A moment bootstrap for the t–J model on the ladder with decorated rungs at n = 7/9

Spin-½ electrons move on an infinite one-dimensional lattice with sites A, B and C in each cell, and the operators c are projected so that no site is doubly occupied. Each cell's bonds, with the far end's cell offset in brackets, are of two types:
  α (legs): A–A(1), C–C(1), with t = 1, J = 1
  β (rungs): A–B, B–C, with t = 0.5, J = 0.25
Coordination numbers are 3 for A and C, and 2 for B.

  H = Σ_bonds [−t T_ij + J(S_i·S_j − (1/4) n_i n_j)],

with T_ij = Σ_σ (c†_iσ c_jσ + h.c.), n_i = n_i↑ + n_i↓ and S_i the spin at i. There are n = 7/9 electrons per site, or 7/3 per cell, and e is the ground-state energy per site. Which families of operators raise the lower bound on e most?

Bounds on e are rounded outwards (lower ones down, upper ones up). Gaps and percentages come from the rounded bounds.

For any operators O_a, the matrix ⟨O_a† O_b⟩ is positive semidefinite. The expectation values (moments) of a ground state averaged over the symmetries of H obey this. So the least energy of all symmetric moments that do, and that have the given density, is a lower bound, which a sum of squares certifies. Sites are named by position, so B1 is site B of cell 1. The equations of motion
  [c↑(A1), H] = −[c↑(A0) + c↑(A2)] − 0.5 c↑(B1) − 0.25 [n(A0) + n(A2)] c↑(A1) + 0.5([S(A0) + S(A2)]·σ c(A1))↑ + 0.5 n(A1) [c↑(A0) + c↑(A2)] − (S(A1)·σ [c(A0) + c(A2)])↑ − 0.0625 n(B1) c↑(A1) + 0.125(S(B1)·σ c(A1))↑ + 0.25 n(A1) c↑(B1) − 0.5(S(A1)·σ c(B1))↑,
  [c↑(B0), H] = −0.5 [c↑(A0) + c↑(C0)] − 0.0625 [n(A0) + n(C0)] c↑(B0) + 0.125([S(A0) + S(C0)]·σ c(B0))↑ + 0.25 n(B0) [c↑(A0) + c↑(C0)] − 0.5(S(B0)·σ [c(A0) + c(C0)])↑
suggest which O to try, with σ the Pauli matrices.

Positive density matrices on single bonds, kept throughout, give e ≥ −0.9096. At that optimum the amplitudes g = ⟨c†_i↑ c_j↑⟩ around site A have Σg² = 2 × 0.098² + 0.116² ≈ 0.033, within Pauli's limit ⟨n↑⟩(1 − ⟨n↑⟩) = 0.402 × 0.598 ≈ 0.240. Operators are taken from windows: those of radius 0 to 5, counted in bonds, around the sites A0 A1 A2 A3 A4 A5 A6 A7 hold 8, 18, 30, 36, 42 and 48 sites. Taking as O every c_i and c†_i in the largest window gains nothing at this precision. That optimum has Σg² = 2 × 0.098² + 0.116² ≈ 0.033. The site is empty, spin up or spin down with probabilities 0.196, 0.402 and 0.402, and Cauchy–Schwarz limits Σg² to 0.196 × 0.402 ≈ 0.079.

Upper bounds come from trial states. Uncorrelated sites, filled at random, have energy −245/1944. A Fermi sea with one fixed spin direction on each site in a doubled cell (a net spin of 0.18 per site, densities that differ by up to 0.49 on equivalent sites) gives e ≤ −0.4577. Matrix-product states of bond dimension 16, 40 and 100 give e ≤ −0.6134, −0.6361 and −0.6441. A gap is the distance from a lower bound to −0.6441, relative to the energy −245/1944 + 0.6441 ≈ 0.5181 gained over the uncorrelated sites.

Each round now tries every remaining family and keeps the best. One-site operators fill the window of radius 2, and the others that of radius 1, which has 17 bonds. Here a pair i, j is a bond; a triple i, j, k is any three connected sites; l is two bonds from i; ñ_i = n_i − 2/3. Adjoints and all spin components are included. The 5-site ρ is the density matrix of the sites A0 A1 B1 A2 A3. A ground state also has ⟨[H, O]⟩ = 0, which is tried for number-conserving O of low degree whose equation needs no new moments. Each entry is the rise of the rounded lower bound, in percent of the distance 0.2655 from −0.9096 to the upper bound, and 0 stands for anything under 0.05.
family | new moments at first | round 1 | round 2 | round 3
{n_i, S_i, c†_i c_j} | 268 | 19.5 | 3.0 | 1.2
c_i c_j | 46 | 0 | 0 | 0
ñ_i c_j | 211 | 0 | 0.6 | 1.3
S_i c_j | 283 | 69.7 | 5.3 | kept
S_i S_j | 67 | 24.9 | 0 | 0
ñ_i ñ_j | 25 | 0 | 0 | 0
c_i c_j c_k | 235 | 0 | 0.1 | 0
ñ_i c_l | 345 | 0 | 0.9 | 1.2
S_i c_l | 490 | 0 | 1.8 | 3.3
S_i S_l | 129 | 0 | 0 | 0
5-site ρ | 510 | 72.4 | kept | kept
⟨[H, O]⟩ = 0 | 0 | no equations | 0 | 0
Once 5-site ρ is in, the gain from S_i c_l grows from 0% to 1.8%. Most of what S_i c_j offered in round 1 is also supplied by 5-site ρ. Most of what S_i S_j offered in round 1 is also supplied by 5-site ρ.

In the ladder each row adds to those above it. The last columns are some uncertified means at one optimum. Sums and limits use their unrounded values.
added | moments | largest matrix | seconds for this solve alone | lower bound | gap | T_ij on α | S_i·S_j on α | n_i n_j on α | T_ij on β | S_i·S_j on β | Σg² | its Cauchy–Schwarz limit
bonds only | 8 | 2 | <0.1 | −0.9096 | 51% | 0.391 | −0.457 | 0.609 | 0.464 | −0.397 | 0.033 | 0.079
c_i | 71 | 48 | <0.1 | −0.9096 | 51% | 0.391 | −0.456 | 0.609 | 0.464 | −0.397 | 0.033 | 0.079
5-site ρ | 581 | 48 | 0.6 | −0.7174 | 14% | 0.409 | −0.245 | 0.555 | 0.401 | −0.187 | 0.031 | 0.087
S_i c_j | 833 | 82 | 0.9 | −0.7032 | 11% | 0.395 | −0.251 | 0.549 | 0.393 | −0.157 | 0.029 | 0.088
S_i c_l | 1573 | 130 | 6 | −0.6944 | 9.7% | 0.392 | −0.246 | 0.550 | 0.385 | −0.151 | 0.028 | 0.089
A spin with three neighbours has Σ_j S_i·S_j ≥ −1.25. In the row 'c_i', site A holds a spin with probability 0.804, which allows −1.005, yet the sum is −1.310. The later rows respect this to 0.01 at that site.

From the bound −0.6944 after round 3, leaving out S_i c_j costs 0.0183; 5-site ρ costs 0.0167; c_i costs 0.0133; S_i c_l costs 0.0088.

The gap 0.0503 of the best bound splits among the terms of H by the difference of their uncertified means:
term | coefficient per site | mean in the bound | in the best trial state | part of the gap
T_ij on α bonds | −2/3 | 0.392 | 0.367 | 0.017
S_i·S_j on α bonds | 2/3 | −0.246 | −0.230 | 0.011
n_i n_j on α bonds | −1/6 | 0.550 | 0.561 | −0.002
T_ij on β bonds | −1/3 | 0.385 | 0.324 | 0.020
S_i·S_j on β bonds | 1/6 | −0.151 | −0.124 | 0.005
n_i n_j on β bonds | −1/24 | 0.574 | 0.586 | −0.001

Result: −0.6944 ≤ e ≤ −0.6441, a gap of 9.7%. The best mean-field energy found, −0.4577, is too high by 0.1864 to 0.2367.